Zero-point energy of HPF with the exact kinetic energy

In HPF, let ρ₁ and ρ₂ be the vectors from the central P to H and F, in units of 1.431 and 1.611 Å, and θ the angle between them. Put uᵢ = 1/|ρᵢ|, zᵢ = 1 − uᵢ and d = cos θ + 0.108. With the commonest isotopes and the centre of mass removed, in cm⁻¹,

H = −8.168∇₁² − 0.3419∇₂² − (0.5155∇₁ + 0.4579∇₂)² + V₁ + V₂ + (8.168u₁² + 0.3419u₂²)(3160d² + 630d³) + W,
V₁ = 157000z₁² − 42000z₁³ + 20000z₁⁶,
V₂ = 306000z₂² − 443000z₂³ + 20000000z₂⁶,
W = 12000z₁z₂ + 3200z₁u₁d − 22000z₂u₁d.

The potential was fitted to B3LYP/def2-TZVPP gradients near equilibrium, except for the sixth powers, which were added to keep each Vᵢ above most of its quadratic term. The rounded numbers define H. Bound the lowest of its levels E₀ ≤ E₁ ≤ … with zero angular momentum. All claims are about this model, not about experiment.

Bounds, including any figure marked "at least", are rounded outwards (lower ones down, upper ones up), and the coefficients of inequalities in the safe direction. Gaps and percentages come from the printed bounds.

Three steps lead to a solvable operator below H. The term with the sum of gradients is the central P atom's kinetic energy, which is nonnegative and is dropped. By Sturm's theorem V₁ ≥ 131000z₁² and V₂ ≥ 247000z₂². And completing squares, 12000z₁z₂ ≥ −2320z₁² − 15600z₂², 3200z₁u₁d ≥ −1230z₁² − 255·8.168u₁²d² and −22000z₂u₁d ≥ −58100z₂² − 255·8.168u₁²d²; the bend on the other bond is lowered by the same 510d², to match.

At zero angular momentum ψ depends only on the lengths ρᵢ and on c = cos θ, and on ρ₁ρ₂ψ each −∇ᵢ² acts as −∂²/∂ρᵢ² + uᵢ²L², with L² = −∂_c(1 − c²)∂_c. What is left therefore separates, since both bonds see the same angular operator L² + 2650d² + 630d³. Its lowest levels λ are at least 50.36 and 151.37, as found in Legendre polynomials with the potential among high degrees replaced by its minimum.

Each bond is then a Kratzer problem k(−∂²/∂ρ² + λu²) + Dz², with levels D(1 − g/n²) for g = D/k and n = v + ½ + √(g + λ + ¼), v = 0, 1, …. For P–H, k = 8.168 and D = 131000 − 2320 − 1230 = 127450, so g ≈ 15603.6 and the lowest has n − √g ≈ 0.702415 and an energy of at least 1421.34. For P–F, k = 0.3419 and D = 247000 − 15600 − 58100 = 173300, so g ≈ 506873 and the lowest has n − √g ≈ 0.535542 and an energy of at least 260.42. Adding the two bonds' energies at the same λ, for quanta (v₁, v₂, angular), gives E₀ ≥ 1681.76 from (0, 0, 0), E₁ ≥ 2166.47 from (0, 1, 0), E₂ ≥ 2521.01 from (0, 0, 1) and E₃ ≥ 2649.15 from (0, 2, 0) (200 ms).

That bound on E₀ is 342.3 under the best upper bound below, or 17% of E₀. In the best trial state below (uncertified), the central atom's kinetic energy accounts for 104.3 of it, the lowered stretching curves for 131.8 and the cross terms for 96.5; the other 9.7 is gained by relaxing the state.

Temple's inequality needs a bound on E₁ above E₀ ≈ 2024.1, and 2166.47 leaves a margin of only 140. Call the separable operator H₀. The levels of H₀ + t(H − H₀) rise with t, so a lower bound at one t holds at all larger t, and for H. If at some t a level's Ritz value is under the known bound on the next, Lehmann's method bounds that level and all lower ones from below. Starting from the separable state (0, 0, 1), with 520 functions (29 s):

t | known | Ritz value of the level beneath, at this t | new bounds
0.48 | E₂ ≥ 2521.01 | 2489.1 | E₁ ≥ 2489

Now take ρ₁^136.6 exp(−136ρ₁) ρ₂^746.1 exp(−745ρ₂) (1 − cos θ)^30(1 + cos θ)^24 times a polynomial in ρ₁, ρ₂ and cos θ. All integrals are rational multiples of its norm (4.5 s). The Ritz energy ε is an upper bound, and with E₁ ≥ 2489 and the variance σ², Temple's lower bound is ε − σ²/(2489 − ε), provided that the denominator is positive.

degree | functions | ε | σ² | Temple's bound | gap/E₀
0 | 1 | 2031 | 12600 | 2003 | 1.4%
2 | 10 | 2024.7 | 1983 | 2020.4 | 0.21%
4 | 35 | 2024.12 | 82.21 | 2023.93 | 0.0094%
6 | 84 | 2024.099 | 6.449 | 2024.084 | 0.00074%
8 | 165 | 2024.0974 | 0.6672 | 2024.0959 | 7.4×10⁻⁵%
10 | 286 | 2024.09731 | 0.08708 | 2024.09712 | 9.4×10⁻⁶%

So 2024.09712 ≤ E₀ ≤ 2024.09731 for HPF. The harmonic frequencies of this H are 2302.4, 973.5 and 815.2, and half their sum, 2045.55, is too high by at least 21. The best state has ⟨z₁⟩ = 0.0116, ⟨z₂⟩ = 0.00255 and ⟨d⟩ = −0.0029, uncertified.

Gaps and ratios use the printed bounds unless stated. Intermediate decimals and uncertified values are each rounded from full precision, but the half sum and the gain from relaxing use the printed ones. The final lower bound is the row of degree 10.